The lowest energy per electron in the attractive Hubbard model on the two-leg ladder

Spin-½ electrons move on an infinite one-dimensional lattice with sites A and B in each cell. Each cell's bonds, with the far end's cell offset in brackets, are of two types:
  α (legs): A–A(1), B–B(1), with t = 1
  β (rungs): A–B, with t = 2
Each site has three bonds.

  H = −Σ_bonds t T_ij + Σ_sites U d_i,

with T_ij = Σ_σ (c†_iσ c_jσ + h.c.), n_i = n_i↑ + n_i↓ and d_i = n_i↑ n_i↓. Here U = −2. What is the least x = x_c for which H + xN ≥ 0 at every electron number N? Then −x_c is the infimum of the energy per electron.

Bounds are rounded outwards (lower ones down, upper ones up), and Lanczos's values of Δ up. Percentages come from the printed bounds.

A lower bound on x_c. A pair of energy Δ shows that x_c ≥ −Δ/2. At wave number k the one-electron levels solve ε² + (4 cos k)ε − 2 + 2 cos 2k = 0. Apply c†_A↑ c†_A↓ + c†_B↑ c†_B↓, summed over the cells R with phase exp(ikR) at k = 0, to the empty lattice. Lanczos's recursion from this state has the diagonal elements −2, 0, 0, 0, 0 and squared couplings 24, 68/3, 644/51, 50892/2737. Two vectors give Δ = −1 − √(1 + 24) ≤ −6.0000, and further ones −7.4482, −7.8020 and −7.9721.
A larger basis has every configuration, up to translation, that H reaches in a few steps from a pair within one site. With 96 of them, the lowest Δ is about −8.146 at k = 0, −8.016 at π/6, −7.634 at π/3, −7.036 at π/2, −6.287 at 2π/3, −5.524 at 5π/6 and −5.123 at π. At k = 0 the proved bounds are:
steps | configurations | x_c is at least
1 | 8 | 3.0000
2 | 16 | 3.7759
3 | 24 | 3.9617
4 | 32 | 4.0237
6 | 48 | 4.0608
9 | 72 | 4.0714
12 | 96 | 4.0732
One electron at k = 0 has energy at most −4.0000, so x_c ≥ 4, which is no better.

An upper bound. Spread the terms of one cell of H + xN over equivalent places in a cluster operator h, or in several (I, II, …). The whole is then a positive sum of symmetric copies of these, so if the empty state is lowest in each, it is an exact ground state. The table has the least x for which this was proved, with each type of term's total shared equally and with the shares optimized. In equal sharing, each of several clusters counts once for every symmetric copy that it has per cell. All sites are equivalent. Sites are named by position, so B1 is site B of cell 1.
row | sites | bonds | equal weights | optimized | excess over 4.0732 | seconds
(a) | A0 B0; A0 A1 | 1β; 1α | 6.521 | 4.532 | 11% | <0.1
(b) | A0 B0 A1 | 1α 1β | 4.658 | 4.373 | 7.4% | <0.1
(c) | A0 B0 A1 B1 | 2α 2β | 4.293 | 4.293 | 5.4% | <0.1
(d) | A0 A1 B1 A2 | 2α 1β | 5.311 | 4.290 | 5.3% | <0.1
(e) | A0 B0 A1 B1 A2 | 3α 2β | 4.620 | 4.241 | 4.1% | 0.2
(f) | A0 B0 A1 B1 A2 B2 | 4α 3β | 4.351 | 4.206 | 3.3% | 0.1
(g) | A0 B0 A1 B1 A2 B2 A3 | 5α 3β | 4.596 | 4.181 | 2.6% | 1
(h) | A0 B0 A1 B1 A2 B2 A3 B3 | 6α 4β | 4.349 | 4.163 | 2.2% | 3

Row (a), with sites numbered from 1 as listed, has bonds β 12 in I and α 12 in II. At x = 4.54, take
  h on I = −2 T_12 − 2(d_1 + d_2)/2 + 4.537(n_1 + n_2)/2.
  h on II = −2 T_12 − 2(d_1 + d_2)/2 + 4.543(n_1 + n_2)/2.
With 1, 2, … electrons the lowest levels are all positive: about 0.27, 0.006, 3.81, 7.07 on I; 0.27, 0.01, 3.81, 7.09 on II. So x_c ≤ 4.54. The table's 4.532 has a separate certificate, not shown, with less rounded coefficients.

Row (b) has bonds α 13, β 12. At x = 4.38, take
  h = −2 T_13 − 2 T_12 − 2.744 d_1 − 0.628 d_2 − 0.628 d_3 + 4.75 n_1 + 2.005 n_2 + 2.005 n_3.
The levels are all positive: about 0.23, 0.01, 1.81, 3.29, 8.98, 13.52. So x_c ≤ 4.38. The table's 4.373 has a separate certificate.

Row (e) has bonds α 13 24 35, β 12 34. At x = 4.25, take
  h = −1.013 T_13 − 0.695 T_24 − 0.292 T_35 − 0.797 T_12 − 1.203 T_34 − 0.95 d_1 − 0.724 d_2 − 1.441 d_3 − 0.985 d_4 + 0.1 d_5 + 1.945 n_1 + 1.576 n_2 + 2.754 n_3 + 2.039 n_4 + 0.186 n_5.
The levels are all positive: about 0.06, 0.008, 0.24, 0.54, 2.15, 3.38, 5.14, 6.50, 9.98, 13.00. So x_c ≤ 4.25. The table's 4.241 has a separate certificate.

Row (f) has bonds α 13 24 35 46, β 12 34 56. At x = 4.21, take
  h = −2(T_13 + T_24 + T_35 + T_46)/4 − 0.485(T_12 + T_56)/2 − 1.515 T_34 − 1.23(d_1 + d_2 + d_5 + d_6)/4 − 2.77(d_3 + d_4)/2 + 2.973(n_1 + n_2 + n_5 + n_6)/4 + 5.447(n_3 + n_4)/2.
The levels are all positive: about 0.06, 0.003, 0.45, 0.80, 1.52, 2.13, 2.94, 3.65, 5.02, 6.04, 9.78, 12.84. So x_c ≤ 4.21. The table's 4.206 has a separate certificate.

Row (h) is best, and equal weights reach only 4.293. Result: 4.0732 ≤ x_c ≤ 4.163. So no larger complex can lie more than 0.0898 per electron below the best of the trial states. The upper bound comes from row (h), by a separate certificate that is not shown.